7 repelling beads joined by 10 springs

Classical beads a to g move in a plane. Each of the springs ab, ae, bc, bf, cd, cf, de, df, ef, fg has the energy r²/2, and each of the 21 pairs of beads adds −ln r, r being their distance. Springs can cross. Enclose the lowest energy E₀.

Bounds are rounded outwards (lower ones down, upper ones up), the best c down, and energies in other dimensions up. Unless stated otherwise, gaps come from the printed bounds.

For any w > 0, −ln r ≥ m(w) − wr²/2 with m = (1 + ln w)/2, and equality at w = 1/r². Giving each pair a weight w leaves Σ m(w) plus a quadratic form in the positions, with the matrix Ω = L − L(w), where L is the springs' graph Laplacian and L(w) that of the weights. So Ω ⪰ 0 proves E₀ ≥ Σ m(w).

Equal weights. The degrees are 2, 3, 3, 3, 3, 5, 1, and det(λ − L) = λ(λ² − 7λ + 11)(λ⁴ − 13λ³ + 55λ² − 86λ + 42). Its lowest nonzero root, 0.9217, must cover the eigenvalue 7w of L(w), so w = 0.1316 (rounded down) and E₀ ≥ −10.80.

Paths. There are 10, 10, 1 pairs at graph distances D = 1, 2, 3. Try w = c/D². By Cauchy–Schwarz a pair's r² is at most D times the sum of r² along a shortest path, so it loads each spring there by c/D, shared equally among such paths. The loads, divided by c, are
fg: 1 + 4/2 + 1/3 = 3.3333
bf ef: 1 + (5/2)/2 + (1/2)/3 = 2.4167
ab ae: 1 + 2/2 + (1/2)/3 = 2.1667
bc cf de df: 1 + (3/2)/2 = 1.75
cd: 1 + 1/2 = 1.5
Loads up to 1 keep Ω ⪰ 0, so c ≈ 0.3000. The unrounded c gives m ≈ −0.1020, −0.7951, −1.2006 and E₀ ≥ −10.18. Testing Ω directly allows c = 0.4119, for −6.85.

Free weights. E is convex in the Gram matrix of the beads, so its minimum in 6 dimensions is easy to find, and its unrounded distances give the best w, here rounded down.
pairs | D | r | w | m | r in 2D
ab ae | 1 | 1.490 | 0.45 | 0.1007 | 1.49
bc de | 1 | 1.322 | 0.571 | 0.2198 | 1.10
bf ef | 1 | 1.551 | 0.415 | 0.0603 | 1.76
cd | 1 | 1.261 | 0.628 | 0.2674 | 1.54
cf df | 1 | 1.181 | 0.717 | 0.3337 | 0.89
fg | 1 | 1.969 | 0.257 | −0.1793 | 1.99
ac ad | 2 | 2.550 | 0.153 | −0.4387 | 2.44
af | 2 | 2.489 | 0.161 | −0.4132 | 2.76
bd ce | 2 | 1.970 | 0.257 | −0.1793 | 1.96
be | 2 | 1.690 | 0.35 | −0.0249 | 1.72
bg eg | 2 | 3.312 | 0.0911 | −0.6979 | 3.63
cg dg | 2 | 2.847 | 0.123 | −0.5478 | 2.56
ag | 3 | 4.272 | 0.0547 | −0.9529 | 4.76
Ω has the diagonal 0.578, 0.866, 0.551, 0.551, 0.866, 2.318, 0.26, and exact elimination finds only the positive pivots 0.578, 0.343, 0.276, 0.01, 0.01, 0.004. So E₀ ≥ −3.61. Weights of 14 digits (<0.01 s) give −3.58, and with the best of 150 descents in 2D,
−3.58 ≤ E₀ ≤ −3.21.

Relative to the spring energy, which the virial theorem fixes at 10.5, the gap is 72% with equal weights, 66% with paths, 35% with the best c and 3.5% with free weights. The relaxed optimum spans 3 dimensions (numerically), with Σx² = 10.7, 2.39, 2.22 along its principal axes. The trial has Σx² = 13.5, 2.66. Of the gap, from unrounded values, 6.1% is the quadratic form Ω, and the tangents lose 93.9%, led by the rows of cf (36.4%), bc (17.0%) and cd (12.3%). The best energies found in 1D (−0.71) and in 3D (−3.57) obey the same bound.